One- and two-photon Jaynes–Cummings model: lowest level of a sector

A doublet (σz = ±1, σ₊ = σ₋† = |↑⟩⟨↓|) couples to an untruncated oscillator a. In units of a's quantum,
H = a†a + 0.25σz + 0.3(a²σ₊ + a†²σ₋) + 0.8(aσ₊ + a†σ₋).
Enclose the lowest energy E among the states that H connects to |1,↓⟩ (one quantum).

Bounds are rounded outwards (lower ones down, upper ones up). Gaps, misses and percentage errors come from the printed numbers.

a²σ₊ annihilates |1,↓⟩, and aσ₊ and a†²σ₋ alternately generate |1,↓⟩, |0,↑⟩, |2,↓⟩, |1,↑⟩, |3,↓⟩, …. In this chain d(n) = ⟨n|H|n⟩ and β(n) = ⟨n−1|H|n⟩², counting sites from 0.
|j+1,↓⟩: d(2j) = (j+1) − 0.25 = j + 0.75, β(2j) = 0.09j(j+1).
|j,↑⟩: d(2j+1) = j + 0.25, β(2j+1) = 0.64(j+1).
Thus d = 0.75, 0.25, 1.75, 1.25, 2.75, 2.25, 3.75, 3.25, … and β = 0, 0.64, 0.18, 1.28, 0.54, 1.92, 1.08, 2.56, ….

For any weight q > 0, a link can lower the energy by at most qψ(n)² + (β/q)ψ(n−1)², by a completed square. So H ≥ diag R, with R(n) = d(n) − q(n) − β(n+1)/q(n+1) and q(0) = 0. The weights q(2j) = 0.625(j+1) and q(2j+1) = 0.625(j+1) give, for n ≥ 1,
R(2j) = j + 0.75 − 0.625(j+1) − 1.024 = 0.375j − 0.899,
R(2j+1) = j + 0.25 − 0.625(j+1) − 0.144(j+1) = 0.231j − 0.519.
So R = −0.274, −0.519, −0.524, −0.288, −0.149, … and E ≥ R(2) = −0.524.

Now keep sites 0 to 6 exact. Beyond site 6, R(n) ≥ R(7) = 0.174 ≥ x = −0.432, so there the pivots of H − x, eliminated inwards by p(n) = d(n) − x − β(n+1)/p(n+1), are at least q(n). From q(7) = 2.5, rounding down:
p(6): 4.182 − 2.56/2.5 → 3.158
p(5): 2.682 − 1.08/3.158 → 2.34
p(4): 3.182 − 1.92/2.34 → 2.361
p(3): 1.682 − 0.54/2.361 → 1.453
p(2): 2.182 − 1.28/1.453 → 1.301
p(1): 0.682 − 0.18/1.301 → 0.543
p(0): 1.182 − 0.64/0.543 → 0.003
All are positive, so E ≥ −0.432. The state ψ = (34, −50, 16, −13, 4, −2, 1) has Σψ² = 4102 and Σdψ² = 867 + 625 + 448 + 211.25 + 44 + 9 + 3.75 = 2208, and the links subtract 2(1700√0.64 + 800√0.18 + 208√1.28 + 52√0.54 + 8√1.92 + 2√1.08) ≥ 3972.2, so ⟨H⟩ ≤ (2208 − 3972.2)/4102 ≤ −0.43.

The coupling lowers the level by S = d(1) − E ≈ 0.681. Each row is a separate certificate, whose pivots keep more digits than the worked ones.
last site kept | lower (pivots) | upper (chain cut there) | gap/S | time
1 | −0.53 (tail) | −0.33 | 0.29 | 3 ms
2 | −0.442 | −0.393 | 0.072 | 3 ms
4 | −0.4316 | −0.4284 | 0.0047 | 3 ms
6 | −0.43065 | −0.43053 | 1.8e-4 | 4 ms
8 | −0.4306148 | −0.4306123 | 3.7e-6 | 4 ms
10 | −0.430614050 | −0.430614006 | 6.5e-8 | 4 ms
(tail): set by the least R further out.

The bound −0.524 misses by 14% of S, of which 90.5% is ⟨R⟩ − R(2) and 9.5% the dropped squares. Uncertified, ⟨a†a⟩ ≈ 0.464 and ⟨σz⟩ ≈ 0.302.

Second-order perturbation theory about site 1 gives 0.25 − 0.64/0.5 − 0.18/1.5 ≈ −1.150, which is too low by 106% of S.

With the couplings scaled by λ, new round weights, and the miss and S taken from each row's upper bound:
λ | bound from the least R | E | its miss/S
0.25 | 0.1587 | [0.1731, 0.1732] | 19%
0.5 | −0.0450 | [0.0048, 0.0049] | 20%
1.5 | −1.700 | [−0.994, −0.993] | 57%
2 | −4.25 | [−1.98, −1.97] | 103%